Barta bounds for the 5gδ level of FHe¹⁰⁺ at R = 2.5

An electron in ℝ³ has H = −½Δ − 9/r_A − 2/r_B in atomic units, with A and B fixed 2.5 apart. With ξ = (r_A+r_B)/2.5 and η = (r_B−r_A)/2.5, 5gδ is ρ²e^(2iφ)f(ξ)g(η), in cylindrical ρ and φ, where f has no node and g has 2 nodes. We enclose its energy E without any integral.

Bounds are rounded outwards (lower ones down, upper ones up). Gaps come from the printed bounds.

For E = −(8/25)p², 2r_Ar_B(H−E) acts on fg as the sum of
X = −(ξ²−1)∂² − 6ξ∂ + p²(ξ²−1) − 27.5ξ and Y = −(1−η²)∂² + 6η∂ + p²(1−η²) − 17.5η.
X's lowest eigenvalue α and Y's third β grow with p and cancel at 5gδ, so α + β ≥ 0 at some p proves E ≥ −(8/25)p². Barta's inequality, applied between the nodes, keeps them within the ranges of Xf/f and Yg/g for trial functions with the right numbers of nodes. These ratios have poles unless Xf and Yg vanish at the nodes.

From below, take p = 2.748, t = (ξ−1)/(ξ+1) in [0,1), and f = (ξ+1)^(2.0037) e^(−2.748ξ)h(t). Then Xf/f has the term (5.496×5.0037 − 27.5)ξ ≥ 0.0003352, and the rest is −17.0234 − 8.0222t − [t(1−t)²h″ + (3 − 8.9846t − 5.0074t²)h′]/h. Put h = exp(∫v dt) with v = 0.6709. That makes the rest
−19.0361 − 2.4446t + 4.2597t² − 0.4501t³,
whose turning and end values are −19.0361 at t = 0, −19.3983 at 0.30 and −17.6711 at 1. Adding the ξ term's 0.0003352, α ≥ −19.398.
Put g = (η−0.055)(η−0.6685)exp(∫v dη) with v = ℓ + (η−0.055)(η−0.6685)(−0.1074 + 0.0215η), where ℓ ≈ 1.7775 + 0.3266η has the least degree that makes Yg vanish at 0.055 and 0.6685. Then Yg/g = 7.5515 − 17.5η − 7.5515η² − (1−η²)(3.5507 + 1.1912η − 0.2075η² − 0.0234η³ + 0.0325η⁴ − 0.0053η⁵ + 0.0005η⁶) + 6η(1.7736 + 0.4051η − 0.1230η² + 0.0215η³) − (−15.4040 − 8.0435η − 1.3760η² + 0.4607η³ − 0.086η⁴), the last bracket coming from differentiating the factor (η−0.055)(η−0.6685). That is
19.4048 − 0.0062η + 0.0135η² + 0.0161η³ − 0.0250η⁴ − 0.0181η⁵ + 0.0321η⁶ − 0.0053η⁷ + 0.0005η⁸,
whose turning and end values are 19.4393 at η = −1, 19.4042 at 0.19 and 19.4123 at 1. So β ≥ 19.404, α + β ≥ 0.006, and E ≥ −(8/25)(2.748)² ≥ −2.4165. Here and below, coefficients are shown rounded, but each step and value uses the exact ones.

From above, take p = 2.7, and f = (ξ+1)^(2.092) e^(−2.7ξ)h(t). Then Xf/f has the term (5.4×5.092 − 27.5)ξ ≤ −0.0032, and the rest is −17.573 − 8.560t − [t(1−t)²h″ + (3 − 8.616t − 5.184t²)h′]/h. Put h = exp(∫v dt) with v = 0.621. That makes the rest
−19.436 − 3.596t + 3.991t² − 0.386t³,
whose turning and end values are −19.436 at t = 0, −20.285 at 0.48 and −19.426 at 1. Adding the ξ term's −0.0032, α ≤ −19.42.
Put g = (η−0.054)(η−0.667)exp(∫v dη) with v = ℓ + (η−0.054)(η−0.667)(−0.1 + 0.019η), where ℓ ≈ 1.778 + 0.293η has the least degree that makes Yg vanish at 0.054 and 0.667. Then Yg/g = 7.29 − 17.5η − 7.29η² − (1−η²)(3.514 + 1.070η − 0.213η² − 0.016η³ + 0.027η⁴ − 0.004η⁵ + 0.0004η⁶) + 6η(1.774 + 0.366η − 0.114η² + 0.019η³) − (−15.510 − 7.962η − 1.240η² + 0.427η³ − 0.076η⁴)
= 19.286 + 0.038η − 0.129η² − 0.023η³ − 0.050η⁴ − 0.011η⁵ + 0.026η⁶ − 0.004η⁷ + 0.0004η⁸,
whose turning and end values are 19.136 at η = −1, 19.289 at 0.14 and 19.133 at 1. So β ≤ 19.29, α + β ≤ −0.13, and E ≤ −(8/25)(2.7)² ≤ −2.332.

At p = 2.748, α's floor −19.398 becomes −25.05 without the coefficient 0.6709. At p = 2.748, β's floor 19.404 becomes 16.83 with the node 0.055 at 0.005, 12.54 with the node 0.055 at 0.105, 8.60 with the node 0.6685 at 0.6185, 13.31 with the node 0.6685 at 0.7185, 18.30 without the coefficient −0.1074 and 19.21 without the coefficient 0.0215. Without (ξ+1)^(2.0037), Xf/f would fall like −11.012ξ and give no bound.

Tuning p, the nodes and the polynomials in the two exponents, of the listed degrees in t and η, gives these bounds on E. It starts from a fit to the finite-difference results below. The slack is how far the floors lie under α and β at the true p.
degrees | lower | upper | gap/(−E) | slack under α, β | time
0, 2 | −2.90 | −2.13 | 32% | 6, 0.4 | 90 ms
0, 3 | −2.85 | −2.14 | 29% | 6, 0.04 | 90 ms
1, 4 | −2.416 | −2.351 | 2.7% | 0.04, 0.0006 | 0.1 s
1, 5 | −2.416 | −2.352 | 2.7% | 0.04, 0.0005 | 0.1 s
2, 6 | −2.4127 | −2.4109 | 0.075% | 0.01, 0.0001 | 0.1 s
3, 8 | −2.41166 | −2.41146 | 0.0083% | 0.0002, 2×10⁻⁶ | 0.2 s
4, 10 | −2.4116390 | −2.4116299 | 0.00038% | 6×10⁻⁵, <10⁻⁶ | 0.3 s

Finite differences, uncertified, give E ≈ −2.41163 and α = −β ≈ −19.40, with g vanishing at η ≈ 0.055 and 0.668.